Bounds on He₄H₂⁸⁺ (regular hexagon, R = 1.25 bohr) carried over from other molecules

Two electrons move in the continuum around fixed nuclei: He(1), He(2), H(1), He(3), He(4) and H(2) go round a regular hexagon of side R, where R = 1.25. In atomic units Ĥ = h₁ + h₂ + 1/r₁₂, with h = −∇²/2 − 2/r_He(1) − 2/r_He(2) − 1/r_H(1) − 2/r_He(3) − 2/r_He(4) − 1/r_H(2). Energies omit the nuclear repulsion, 4·2/1.25 + 2·4/1.25 + 4·2/2.165 + 2·4/2.165 + 1/2.5 + 2·4/2.5 ≈ 23.790. The point group is D2h, with He(1) at (−0.63, −1.08, 0) and H(1) at (1.25, 0, 0) and the others placed by symmetry. How well do certified results for other charges and sizes bound the energy E of its lowest singlet and triplet, with no new integral?

Bounds are rounded outwards (lower ones down, upper ones up), with L/κ and its weighted sum rounded down and the cost of missing charge up. Percentages come from the printed numbers.

Let another molecule have the certified lower bound L, and fit on some of these centres when enlarged κ times. Scaling gives κT − ΣZ/r + 1/r₁₂ ≥ L/κ with its charges Z, where T is the kinetic energy. Averaging over equivalent placings shares those charges out. From a library of solved molecules of comparable charge and size, a linear program picks some, with weights w that use no more repulsion than Ĥ has (Σw ≤ 1), and leave a share t = 1 − Σwκ ≥ 0 of T. If charges totalling z are missing once w is rounded down, they and tT are bounded like a hydrogenic atom, which costs z²/t for singlets and 5z²/(8t) for triplets. Then E is at least Σ wL/κ less that cost. Each row names a molecule, its charges and the centres that it is put on, and κ is the first two centres' distance here over that in the molecule (rounded up if irrational).

singlets of diatomics | L | κ | Z at He(1) | Z at H(1) | L/κ | w
Li₂⁴⁺ (3, 3) on He(1), He(2) | −10.670 | 1.25/3 = 5/12 | 1.5 | 0 | −25.608 | 0.153
N₂¹²⁺ (7, 7) on He(1), H(1) | −57.682 | 2.165064/1.5 ≈ 1.44338 | 1.75 | 3.5 | −39.964 | 0.285
N₂¹²⁺ (7, 7) on He(1), He(4) | −57.682 | 2.165064/1.5 ≈ 1.44338 | 3.5 | 0 | −39.964 | 0.362
weighted sum |  | 0.99761686 | 1.99525 | 0.9975 | −29.7748 | 0.8

With z = 4·0.00475 + 2·0.0025 and t = 0.00238314, E ≥ −29.7748 − 0.2417 = −30.0165.

singlets of up to four centres | L | κ | Z at He(1) | Z at H(1) | L/κ | w
Be₂H⁷⁺ (4, 1, 4) on He(1), H(2), He(4) | −20.043 | 1.25/1.5 = 5/6 | 2 | 0.5 | −24.052 | 0.13
Be₂Li⁹⁺ (4, 3, 4) on He(1), H(2), He(4) | −24.262 | 1.25/1.25 = 1 | 2 | 1.5 | −24.262 | 0.524
Li₂H₂⁶⁺ (3, 1, 1, 3) on He(1), He(2), H(1), He(3) | −13.601 | 1.25/1.25 = 1 | 1.75 | 0.5 | −13.601 | 0.295
N₂¹²⁺ (7, 7) on He(1), He(4) | −57.682 | 2.165064/1.5 ≈ 1.44338 | 3.5 | 0 | −39.964 | 0.049
weighted sum |  | 149708843/150000000 | 1.99575 | 0.9985 | −21.8106 | 0.998

With z = 4·0.00425 + 2·0.0015 and t = 291157/150000000, E ≥ −21.8106 − 0.2061 = −22.0167.

singlets of up to six centres | L | κ | Z at He(1) | Z at H(1) | L/κ | w
He₆¹⁰⁺ (2, 2, 2, 2, 2, 2) on He(1), He(2), H(1), He(3), He(4), H(2) | −16.945 | 1.25/1.25 = 1 | 2 | 2 | −16.945 | 1
weighted sum |  | 1 | 2 | 2 | −16.9450 | 1

No charge is missing (and a surplus only lowers the bound), so E ≥ −16.9450. From above, the library's best singlet trial function for this shape, that of H₆⁴⁺ (1, 1, 1, 1, 1, 1) on He(1), He(2), H(1), He(3), He(4), H(2), with κ = 0.625, has T ≤ 1.037, 1/r₁₂ ≤ 0.394 and Σ1/r ≥ 1.047 at He(1)/He(2)/H(1)/He(3)/He(4)/H(2), so E ≤ 1.037/0.625² + (0.394 − 10·1.047)/0.625 ≤ −13.466.

triplets of diatomics | L | κ | Z at He(1) | Z at H(1) | L/κ | w
Li₂⁴⁺ (3, 3) on He(1), He(2) | −10.670 | 1.25/3 = 5/12 | 1.5 | 0 | −25.608 | 0.153
N₂¹²⁺ (7, 7) on He(1), H(1) | −57.681 | 2.165064/1.5 ≈ 1.44338 | 1.75 | 3.5 | −39.963 | 0.285
N₂¹²⁺ (7, 7) on He(1), He(4) | −57.681 | 2.165064/1.5 ≈ 1.44338 | 3.5 | 0 | −39.963 | 0.362
weighted sum |  | 0.99761686 | 1.99525 | 0.9975 | −29.7741 | 0.8

With z = 4·0.00475 + 2·0.0025 and t = 0.00238314, E ≥ −29.7741 − 0.1511 = −29.9252.

triplets of up to four centres | L | κ | Z at He(1) | Z at H(1) | L/κ | w
Be₂H⁷⁺ (4, 1, 4) on He(1), H(2), He(4) | −20.043 | 1.25/1.5 = 5/6 | 2 | 0.5 | −24.052 | 0.3
Be₂Li⁹⁺ (4, 3, 4) on He(1), H(2), He(4) | −24.239 | 1.25/1.25 = 1 | 2 | 1.5 | −24.239 | 0.1
B₃¹³⁺ (5, 5, 5) on He(1), He(2), H(1) | −42.277 | 1.25/1 = 1.25 | 2.5 | 2.5 | −33.822 | 0.2
Li₂H₂⁶⁺ (3, 1, 1, 3) on He(1), He(2), H(1), He(3) | −13.595 | 1.25/1.25 = 1 | 1.75 | 0.5 | −13.595 | 0.4
weighted sum |  | 1 | 2 | 1 | −21.8419 | 1

No charge is missing, so E ≥ −21.8419.

triplets of up to six centres | L | κ | Z at He(1) | Z at H(1) | L/κ | w
He₆¹⁰⁺ (2, 2, 2, 2, 2, 2) on He(1), He(2), H(1), He(3), He(4), H(2) | −16.403 | 1.25/1.25 = 1 | 2 | 2 | −16.403 | 1
weighted sum |  | 1 | 2 | 2 | −16.4030 | 1

No charge is missing (and a surplus only lowers the bound), so E ≥ −16.4030. From above, the library's best triplet trial function for this shape, that of H₆⁴⁺ (1, 1, 1, 1, 1, 1) on He(1), He(2), H(1), He(3), He(4), H(2), with κ = 0.625, has T ≤ 1.323, 1/r₁₂ ≤ 0.322 and Σ1/r ≥ 1.051 at He(1)/He(2)/H(1)/He(3)/He(4)/H(2), so E ≤ 1.323/0.625² + (0.322 − 10·1.051)/0.625 ≤ −12.913.

Solving this system directly shows the losses. In brackets is each bound's distance from the direct upper bound, relative to the ionization energy (the ion's ground energy, from a separate trial function, less this level's upper bound: −7.291 + 13.853 = 6.562 for ¹Ag, −7.291 + 13.616 = 6.325 for ³B₂u):

spin | direct enclosure | direct, without electron repulsion | carried lower bounds | carried upper bound
singlet | [−13.854617, −13.853798] | −14.584 (11%) | −30.0165 (246%), −22.0167 (124%), −16.9450 (47%) | −13.466 (5.9%)
triplet | [−13.6165069, −13.6164847] | −14.126 (8.1%) | −29.9252 (258%), −21.8419 (130%), −16.4030 (44%) | −12.913 (11%)